Certified correlations of the spin-(1, 1, ½, ½) Heisenberg polyacene strip

Each cell n ∈ ℤ has spins aₙ, bₙ, cₙ and dₙ of lengths 1, 1, ½ and ½ (ħ = 1), and

H = Σₙ [aₙ·cₙ + bₙ·dₙ + cₙ·aₙ₊₁ + dₙ·bₙ₊₁ + aₙ·bₙ].

Bound the mean of O = (aₙ·bₙ)², averaged over n, in every ground state, and then other correlations.

Bounds, including those on probabilities, are rounded outwards (lower ones down, upper ones up). Widths and probabilities come from the printed bounds.

The spectrum of O runs from 1 to 4. A matrix-product state of bond dimension χ = 48 has energy at most U = −4.1261 per cell. A ground state of H is a trial state for H + tΣₙO, so if that operator's energy is at least L(t), then t⟨O⟩ ≥ L(t) − U.

For t = 1, that operator is the sum of the translates of

K = a₂·c₂ + b₁·d₁ + c₁·a₂ + d₁·b₂ + a₂·b₂ + (a₂·b₂)².

The lowest sectors of K begin at −2.335 for total spin ½, −2.5944 for 3/2 and −1.404 for 5/2. So ⟨O⟩ ≥ (−2.595 + 4.1261)/1 ≥ 1.531.

For t = −1, take

K = a₂·c₂ + 0.25 b₁·d₁ + 0.75 b₂·d₂ + c₁·a₂ + d₁·b₂ + a₂·b₂ − (a₂·b₂)².

The lowest sectors of K begin at −7.053 for total spin 0, −7.276 for 1 and −6.931 for 2. So ⟨O⟩ ≤ (−7.276 + 4.1261)/(−1) ≤ 3.150.

Averaged over translations, any state's density matrix on the consecutive sites c₁, d₁, a₂, b₂, c₂, d₂, a₃, b₃, c₃ (written c₁…c₃) has equal marginals on its first and last five spins. Minimizing the energy over all such matrices, at round values of t picked with hindsight from the optimization below, gives:

t | L(t) | ⟨O⟩
−1 | −7.198 | ≤ 3.072
−0.5 | −5.618 | ≤ 2.984
−0.2 | −4.7669 | ≤ 3.204
0.2 | −3.7719 | ≥ 1.771
0.5 | −3.140 | ≥ 1.972
1 | −2.279 | ≥ 1.847

With t optimized for each side, and shown rounded, the interval closes as follows. Each row rests on separate certificates, which are not printed. Widths are fractions of the operator's spectral range.

best cluster tried of each length, by L(0) | L(0) | best t (lower, upper) | ⟨O⟩ | width | time
b₁…c₂ | −4.367 | 0.669, −0.735 | 1.568 to 3.392 | 61% | 0.1 s
b₁…d₂ | −4.350 | 0.663, −0.7005 | 1.606 to 3.103 | 50% | 0.2 s
a₁…d₂ | −4.309 | 0.605, −0.6545 | 1.886 to 3.092 | 40% | 0.4 s
c₁…c₃ | −4.249 | 0.478, −0.515 | 1.973 to 2.984 | 34% | 2 s

Without any U, c₁…c₃ allows 1 to 4; with U = −2.99999 (χ = 1), 1.031 to 3.841; with U = −3.61 (χ = 2), 1.348 to 3.542; with U = −4.046 (χ = 4), 1.828 to 3.118; with U = −4.093 (χ = 8), 1.908 to 3.044.

The same method bounds other means. The last two columns, from the density matrix that gives L(0) and from the trial state, are uncertified.

operator | spectral range | proved on c₁…c₃ | width | at L(0) | trial state
aₙ·cₙ | 1.5 | −0.926 to −0.369 | 37% | −0.704 | −0.672
aₙ·bₙ | 3 | −1.632 to −1.149 | 16% | −1.419 | −1.438
(aₙ·bₙ)² | 3 | 1.973 to 2.984 | 34% | 2.490 | 2.560
bₙ·cₙ | 1.5 | 0.250 to 0.496 | 16% | 0.428 | 0.421
cₙ·dₙ | 1 | −0.388 to −0.053 | 34% | −0.219 | −0.231
bₙ·aₙ₊₁ | 3 | −1.167 to −0.370 | 27% | −0.826 | −0.673
dₙ·cₙ₊₁ | 1 | −0.360 to −0.032 | 33% | −0.195 | −0.176
aₙ·aₙ₊₁ | 3 | 0.412 to 0.984 | 19% | 0.795 | 0.670
cₙ·cₙ₊₁ | 1 | 0.093 to 0.25 | 16% | 0.213 | 0.188

These averages over n have consequences. The spins aₙ and cₙ add up to ½ with mean probability 57.9 to 95.1%. The spins aₙ and bₙ are entangled for at least some n, as −1.149 < −1, the limit for separable states.